Ising model on the rhombohedral lattice of chains, with J₁, J₂, J₃, J₄, J₅ and J₇

The infinite rhombohedral lattice of chains consists of the integer points (x, y, z) with x − y ≡ z mod 3, with metric R² = 10x² + 10xy + 10y² + z². Each site has a spin σ = ±1, and H = Σ J σᵢσⱼ, counting each pair once, with couplings labelled by symmetry class.

class | R² | example | pairs per site
1 | 9 | (0,0,0) to (0,0,3) | 1
2 | 11 | (0,0,0) to (1,0,1) | 3
3 | 14 | (0,0,0) to (0,1,2) | 3
4 | 26 | (0,0,0) to (1,0,4) | 3
5 | 30 | (0,0,0) to (1,1,0) | 3
7 | 36 | (0,0,0) to (0,0,6) | 1

Bound the ground-state energy per site, E₀, for (J₁, J₂, J₃, J₄, J₅, J₇) = (20, 9, −9, 11, −10, 12), (4, −2, 1, 1, −1, 1), (20, −11, −13, 4, −21, 3) and (5, −3, −2, 2, 1, 1).

With spatial averages C = ⟨σᵢσⱼ⟩, the energy per site is E = J₁C₁ + 3J₂C₂ + 3J₃C₃ + 3J₄C₄ + 3J₅C₅ + J₇C₇. An inequality that holds in every state of a small cluster can be averaged over all the cluster's symmetry images. That makes it a linear constraint on these moments in any configuration, periodic or not. Below, a, b, c, … are the values on a cluster's sites, in order, and brackets give the classes of their pairs. Each step adds a constraint that the last optimum violates, and minimizes E again. The steps were picked from a wider search, with the final certificate known.

For (20, 9, −9, 11, −10, 12), E = 20C₁ + 27C₂ − 27C₃ + 33C₄ − 30C₅ + 12C₇. Term by term, E ≥ −149 at the moments (C₁, C₂, C₃, C₄, C₅, C₇) = (−1, −1, 1, −1, 1, −1).
On the triangle a (0,0,−3), b (0,0,0), c (1,0,1) [ab in class 1; bc in 2; ac in 4], ⟨(a+b+c)²⟩ = 3 + 2C₁ + 2C₂ + 2C₄ ≥ 1, as the sum is odd, so L₁ = 1 + C₁ + C₂ + C₄ ≥ 0. It was −2 at the last optimum; now linear programming gives E ≥ −109 at (1, −1, 1, −1, 1, −1).
On the triangle a (1,0,−2), b (0,0,0), c (0,1,2) [ab, bc in 3; ac in 4], (a−b+c)² ≥ 1 gives L₂ = 1 − 2C₃ + C₄ ≥ 0. It was −2; now E ≥ −83 at (−1, −1, 1, 1, 1, −1).
On (0,0,0), (0,1,2), (0,0,6) [ab in 3; bc in 4; ac in 7], (a−b+c)² ≥ 1 gives L₃ = 1 − C₃ − C₄ + C₇ ≥ 0. It was −2; now E ≥ −247/3 at (1/3, −1, 1/3, −1/3, 1, −1).
On (0,0,−3), (0,0,0), (0,0,3) [ab, bc in 1; ac in 7], (a−b+c)² ≥ 1 gives L₄ = 1 − 2C₁ + C₇ ≥ 0. It was −2/3; now E ≥ −80 at (0, −2/3, 1/3, −1/3, 1, −1).
The certificate is E + 80 = 27L₁ + 11L₂ + 5L₃ + (7/2)L₄ + 30(1 − C₅) + (7/2)(1 + C₇), in which no term is negative. From above, a search of periodic cells suggests σ = −1 only where z ≡ 0, 1, 3, 5, 8, 10 mod 12 (12-site cell). Per cell 6 of 12, 30 of 36, 12 of 36, 24 of 36, 0 of 36 and 12 of 12 pairs are antiparallel, which matches the optimum, so E₀ = −80.
Relative to the ordering energy (a uniformly random configuration’s energy minus this one’s), 80, the gap went 86%, 36%, 3.8%, 2.9%, 0, and dropping one constraint reopens it to 53% (L₁), 28% (L₂), 3.8% (L₃) or 2.9% (L₄). For general couplings the multipliers are 3J₂ on L₁, J₄ − J₂ − J₃ on L₂, 2J₂ − J₃ − 2J₄ on L₃, (3J₂ − J₁)/2 on L₄, −3J₅ on (1 − C₅) and (J₁ − 7J₂ + 2J₃ + 4J₄ + 2J₇)/2 on (1 + C₇). Varying J₃ alone, the proof holds for −25/2 ≤ J₃ ≤ −4.

For (4, −2, 1, 1, −1, 1), E = 4C₁ − 6C₂ + 3C₃ + 3C₄ − 3C₅ + C₇. With L₁ to L₄, E ≥ −20 at (−1, 1, −1, −1, 1, −1).
On (0,0,0), (1,0,1), (0,1,2) [ab, bc in 2; ac in 3], (a−b+c)² ≥ 1 gives L₅ = 1 − 2C₂ + C₃ ≥ 0. It was −2; now E ≥ −64/5 at (−1, 3/5, 1/5, −3/5, 1, −1).
On the sites of L₄, (a+b+c)² ≥ 1 gives L₆ = 1 + 2C₁ + C₇ ≥ 0. It was −2; now E ≥ −11 at (−1/2, 1/2, 0, −1, 1, 0).
The certificate is E + 11 = 2L₁ + (1/2)L₂ + 4L₅ + L₆ + (1/2)(1 + C₄) + 3(1 − C₅). Take σ = −1 only where z ≡ 0, 1, 2, 3 mod 8 (8-site cell). Per cell 6 of 8, 6 of 24, 12 of 24, 24 of 24, 0 of 24 and 4 of 8 pairs are antiparallel, which matches the optimum, so E₀ = −11.
Relative to the ordering energy, 11, the gap went 82%, 16%, 0, and dropping one constraint reopens it to 9.1% (L₁), 9.1% (L₂), 64% (L₅) or 16% (L₆). As C₃ = −(1/2)L₂ + (1/2)(1 + C₄), any configuration within ε of E₀ has −ε ≤ C₃ ≤ ε.

For (20, −11, −13, 4, −21, 3), E = 20C₁ − 33C₂ − 39C₃ + 12C₄ − 63C₅ + 3C₇. With L₁ to L₆, E ≥ −140 at (−1, 1, 1, 1, 1, 1).
On (0,0,0), (1,0,1), (0,0,3) [ac in 1; ab in 2; bc in 3], (a−b+c)² ≥ 1 gives L₇ = 1 + C₁ − C₂ − C₃ ≥ 0. It was −2; now E ≥ −105 at (0, 2/3, 1/3, −1/3, 1, −1).
The certificate is E + 105 = (25/2)L₂ + (1/2)L₃ + (13/2)L₅ + 20L₇ + 63(1 − C₅) + (5/2)(1 + C₇). Take σ = −1 only where z ≡ 0, 1, 2, 3, 4, 5 mod 12 (12-site cell). Per cell 6 of 12, 6 of 36, 12 of 36, 24 of 36, 0 of 36 and 12 of 12 pairs are antiparallel, which matches the optimum, so E₀ = −105.
Relative to the ordering energy, 105, the gap went 33%, 0, and dropping one constraint reopens it to 18% (L₂), 5.7% (L₅) or 33% (L₇). Dropping just L₃ costs nothing. The simpler choice of σ = −1 only where z ≡ 0, 1, 2, 3 mod 8 (8-site cell) has moments (−1/2, 1/2, 0, −1, 1, 0), so the certificate's nonzero terms are L₃ = 2 and 1 + C₇ = 1, and it lies (1/2)·2 + (5/2)·1 = 7/2 above the lower bound.

For (5, −3, −2, 2, 1, 1), E = 5C₁ − 9C₂ − 6C₃ + 6C₄ + 3C₅ + C₇. With L₁ to L₇, E ≥ −16 at (−1/2, 1/2, 0, −1, −1, 0).
On (0,0,0), (1,1,0), (1,0,4) [ac, bc in 4; ab in 5], (a+b+c)² ≥ 1 gives L₈ = 1 + 2C₄ + C₅ ≥ 0. It was −2; now E ≥ −12 at (0, 2/3, 1/3, −1/3, −1/3, −1).
On (0,0,0), (1,1,0), (1,0,1) [ac, bc in 2; ab in 5], (a+b−c)² ≥ 1 gives L₉ = 1 − 2C₂ + C₅ ≥ 0. It was −2/3; now E ≥ −56/5 at (−1/5, 3/5, 1/5, −3/5, 1/5, −3/5).
On a (2,−1,0), b (0,0,0), c (1,1,0), d (1,0,1), e (1,0,4) [de in 1; ad, bd, cd in 2; ae, be, ce in 4; ab, ac, bc in 5], ⟨(a+b+c−d+e)²⟩ = 5 − 2C₁ − 6C₂ + 6C₄ + 6C₅ ≥ 1, so L₁₀ = 2 − C₁ − 3C₂ + 3C₄ + 3C₅ ≥ 0. It was −4/5; now E ≥ −32/3 at (−1/3, 5/9, 1/9, −7/9, 5/9, −1/3).
The certificate is E + 32/3 = 2L₂ + (5/3)L₅ + L₆ + (11/3)L₇ + L₈ + (2/3)L₁₀. Take σ = −1 only where 2x + y − 2z ≡ 0, 3, 6 mod 18 (6-site cell). Per cell 4 of 6, 4 of 18, 8 of 18, 16 of 18, 4 of 18 and 4 of 6 pairs are antiparallel, which matches the optimum, so E₀ = −32/3.
Relative to the ordering energy, 32/3, the gap went 50%, 13%, 5.0%, 0, and dropping one constraint reopens it to 13% (L₂), 7.8% (L₅), 6.3% (L₆), 28% (L₇), 3.1% (L₈) or 5.0% (L₁₀). For general couplings the multipliers are (2J₄ + 2J₇ − J₁ − J₂ − 2J₃ − 4J₅)/2 on L₂, (4J₃ + 8J₄ + 2J₇ − J₁ − 7J₂ − 16J₅)/6 on L₅, J₇ on L₆, (5J₁ − J₂ − 2J₃ − 4J₄ + 8J₅ − 10J₇)/6 on L₇, (J₁ + J₂ + 2J₃ + 4J₄ − 2J₅ − 2J₇)/2 on L₈ and (8J₅ + 2J₇ − J₁ − J₂ − 2J₃ − 4J₄)/6 on L₁₀. Varying J₂ alone, the proof holds for −5 ≤ J₂ ≤ −11/7. Below −5 the structure is beaten by σ = −1 only where x + 2y − z ≡ 0, 1 mod 4 (4-site cell), with moments (0, 2/3, 1/3, −1/3, 1/3, −1).

The searches whose results were kept took 0.04 s, with candidate clusters and inequalities already listed.